Eleven impenetrable particles of unequal masses

Point particles of masses 1, 3, 3, 2, 3, 1, 2, 3, 2, 1 and 3 keep that order in a hard box of length 1. H = −Σ(1/mᵢ)∂ᵢ², and ψ vanishes at every contact, so this is a billiard in an 11-simplex. Bound its ground energy E, in units of π².

Bounds are rounded outwards (lower ones down, upper ones up). Percentages come from the printed bounds.

Equal masses m are free fermions with E = 506/m, and adding mass lowers E, so 506/3 ≤ E ≤ 506.

Let s₀, …, s₁₁ be the gaps. Their product φ is positive, and its local energy Hφ/φ, whose minimum is a lower bound (Barta), is 2/(s₀s₁) + 2/(3s₁s₂) + 2/(3s₂s₃) + 1/(s₃s₄) + 2/(3s₄s₅) + 2/(s₅s₆) + 1/(s₆s₇) + 2/(3s₇s₈) + 1/(s₈s₉) + 2/(s₉s₁₀) + 2/(3s₁₀s₁₁). Apply AM–GM with the weights (8, 3, 4, 5, 3, 7, 4, 4, 4, 6, 5)/53. The resulting monomial is least at s = (8, 11, 7, 9, 8, 10, 11, 8, 8, 10, 11, 5)/106, so π²E ≥ 8×53³/(5⁵·6⁶·7¹⁴·8⁴⁸·9¹⁵·10²⁵·11³³·12⁸·15⁵)^(1/53), or E ≥ 166.8.

Dropping the kinetic energy of every (k + 1)-th particle turns it into a wall that may stand anywhere. A block between walls costs e/length², and by Hölder the blocks together cost at least (Σ∛e)³. Unequal blocks are triangles and tetrahedra, certified by finite elements. Their e and all cube roots are rounded down.

k | frozen particles | blocks' masses and e | cost
1 | 1, 3, 5, 7, 9, 11 | (3) 1/3; (2) 1/2; (1) 1; (3) 1/3; (1) 1 | (0.693 + 0.793 + 1 + 0.693 + 1)³ ≥ 72.98
1 | 2, 4, 6, 8, 10 | (1) 1; (3) 1/3; (3) 1/3; (2) 1/2; (2) 1/2; (3) 1/3 | (1 + 0.693 + 0.693 + 0.793 + 0.793 + 0.693)³ ≥ 101.5
2 | 1, 4, 7, 10 | (3, 3) 5/3; (3, 1) 3.111; (3, 2) 2.062; (3) 1/3 | (1.185 + 1.459 + 1.272 + 0.693)³ ≥ 97.90
2 | 2, 5, 8, 11 | (1) 1; (3, 2) 2.062; (1, 2) 3.643; (2, 1) 3.643 | (1 + 1.272 + 1.538 + 1.538)³ ≥ 152.9
2 | 3, 6, 9 | (1, 3) 3.111; (2, 3) 2.062; (2, 3) 2.062; (1, 3) 3.111 | (1.459 + 1.272 + 1.272 + 1.459)³ ≥ 162.9
3 | 1, 5, 9 | (3, 3, 2) 5.427; (1, 2, 3) 8.116; (1, 3) 3.111 | (1.757 + 2.009 + 1.459)³ ≥ 142.6
3 | 2, 6, 10 | (1) 1; (3, 2, 3) 5.325; (2, 3, 2) 6.265; (3) 1/3 | (1 + 1.746 + 1.843 + 0.693)³ ≥ 147.3
3 | 3, 7, 11 | (1, 3) 3.111; (2, 3, 1) 8.346; (3, 2, 1) 8.116 | (1.459 + 2.028 + 2.009)³ ≥ 166.0
3 | 4, 8 | (1, 3, 3) 7.330; (3, 1, 2) 7.924; (2, 1, 3) 7.924 | (1.942 + 1.993 + 1.993)³ ≥ 208.3

Each particle moves in k of its k + 1 rows, so E ≥ 72.98 + 101.5 ≥ 174.4, E ≥ (97.90 + 152.9 + 162.9)/2 ≥ 206.8 and E ≥ (142.6 + 147.3 + 166.0 + 208.3)/3 ≥ 221.4. From above, try Πsᵃ, with a power a for each gap.

gap | adjacent Σ1/m | a | Σ(1/m)/(2a − 1) | mean s
s₀ | 1 | 3/2 | 1/2 | 4/44.5 = 0.090
s₁ | 1 + 1/3 = 4/3 | 3/2 | 2/3 | 4/44.5 = 0.090
s₂ | 1/3 + 1/3 = 2/3 | 5/4 | 4/9 | 3.5/44.5 = 0.079
s₃ | 1/3 + 1/2 = 5/6 | 5/4 | 5/9 | 3.5/44.5 = 0.079
s₄ | 1/2 + 1/3 = 5/6 | 5/4 | 5/9 | 3.5/44.5 = 0.079
s₅ | 1/3 + 1 = 4/3 | 3/2 | 2/3 | 4/44.5 = 0.090
s₆ | 1 + 1/2 = 3/2 | 3/2 | 3/4 | 4/44.5 = 0.090
s₇ | 1/2 + 1/3 = 5/6 | 5/4 | 5/9 | 3.5/44.5 = 0.079
s₈ | 1/3 + 1/2 = 5/6 | 5/4 | 5/9 | 3.5/44.5 = 0.079
s₉ | 1/2 + 1 = 3/2 | 3/2 | 3/4 | 4/44.5 = 0.090
s₁₀ | 1 + 1/3 = 4/3 | 3/2 | 2/3 | 4/44.5 = 0.090
s₁₁ | 1/3 | 1 | 1/3 | 3/44.5 = 0.067

With Σ(2a + 1) = 44.5 and the fourth column's sum, Dirichlet's integral gives π²E ≤ 43.5×42.5×7/4. A polynomial factor improves on it:

degree | terms | E ≤ | excess over 221.4 | time
0 | 1 | 327.9 | 48% | 8 ms
1 | 12 | 324.6 | 47% | 10 ms
2 | 78 | 298.3 | 35% | 20 ms
3 | 364 | 291.9 | 32% | 0.4 s

So 221.4 ≤ E ≤ 291.9, where the lower bound is that of k = 3. The last trial state has the mean gaps (0.083, 0.090, 0.074, 0.079, 0.079, 0.092, 0.096, 0.080, 0.080, 0.095, 0.092, 0.060).